Exactly solvable pieces for the spin-1 Heisenberg model on the simple cubic lattice

Spins 1 sit on the infinite simple cubic lattice. Its 3D cell has one site (A), and A(1,0,0) is A shifted by (1,0,0) cells. Each cell's three bonds are equivalent, with J = 1: A–A(1,0,0), A–A(0,1,0), A–A(0,0,1).
H = Σ J Sᵢ·Sⱼ counts each bond once, with ħ = 1. Bound the ground-state energy per site, e.

Decimal bounds are rounded outwards (lower ones down, upper ones up). Gaps and percentages come from the printed numbers.

Let c be the mean of ⟨S·S⟩ over the bonds. There are 3 bonds per site, so e = 3c. An operator inequality on a small piece, averaged over its symmetry copies, constrains c in any state. Minimizing e under such constraints gives a lower bound. A piece's sites are numbered as listed, and a sum of spins shares its letter with its quantum number.

Single bonds allow −2 ≤ c ≤ 1, so e ≥ −6, with the optimum c = −2.

Stars.
(a) On the six-arm star {A, A(1,0,0), A(−1,0,0), A(0,1,0), A(0,−1,0), A(0,0,1), A(0,0,−1)}, K = S₂+…+S₇ and T = S₁+K give S₁·K = (1/2)T(T+1) − (1/2)K(K+1) − 1, with minimum −7 at (K, T) = (6, 5) (next −6 at (5, 4), then −5 at (4, 3)). Its six bonds give 6c ≥ −7, which the last optimum's −12 violates.
By (a), e = (1/2)(6c) ≥ −7/2, now at c = −7/6.

Complete multipartite pieces.
(b) On the square {A, A(1,1,0), A(1,0,0), A(0,1,0)} (opposite corners first), K = S₁+S₂, L = S₃+S₄ and T = K+L give K·L = (1/2)T(T+1) − (1/2)L(L+1) − (1/2)K(K+1), with minimum −6 at (K, L, T) = (2, 2, 0) (next −5 at (2, 2, 1)). Its four bonds give 4c ≥ −6, which the last optimum's −14/3 satisfies.
They gain nothing, as c = −7/6 still satisfies the one inequality kept for these pieces.

Trial states give upper bounds.
Put A up, reversing with each step along the first, second or third axis. Then 3 of 3 bonds are antiparallel, so c = −1 and e ≤ −3.
On each antiparallel bond, with i up and j down, now apply exp(−2iθ SˣᵢSʸⱼ), and write s = sin θ, u = cos θ. These gates commute, and a partner of spin S shortens a site's mean spin by u^(2S). Summing 2S over a site's partners gives m = 12. With g = uᵐ⁻¹, a gated bond's ⟨S·S⟩ is multiplied by gᵢgⱼ + s(gᵢ + gⱼ):
  c = −u²² − 2su¹¹
At s = 0.09, c ≈ −1.08655 and e ≤ −3.2596.

Each row keeps the pieces above it, except in the last column. Gaps run from the exact fractions above to the −3.2596 of the gated state, relative to its magnitude.
pieces added | inequalities kept for these pieces (the strongest for each left side) | e ≥ | gap | e ≥ from these and single bonds
single bonds | 2 | −6.0000 | 84% | −6.0000
stars | 1 | −3.5000 | 7.4% | −3.5000
complete multipartite pieces | 1 | −3.5000 | 7.4% | −4.5000
The last column also rests on:
  for complete multipartite pieces, e = (3/4)(4c) ≥ −9/2

So −3.5000 ≤ e ≤ −3.2596.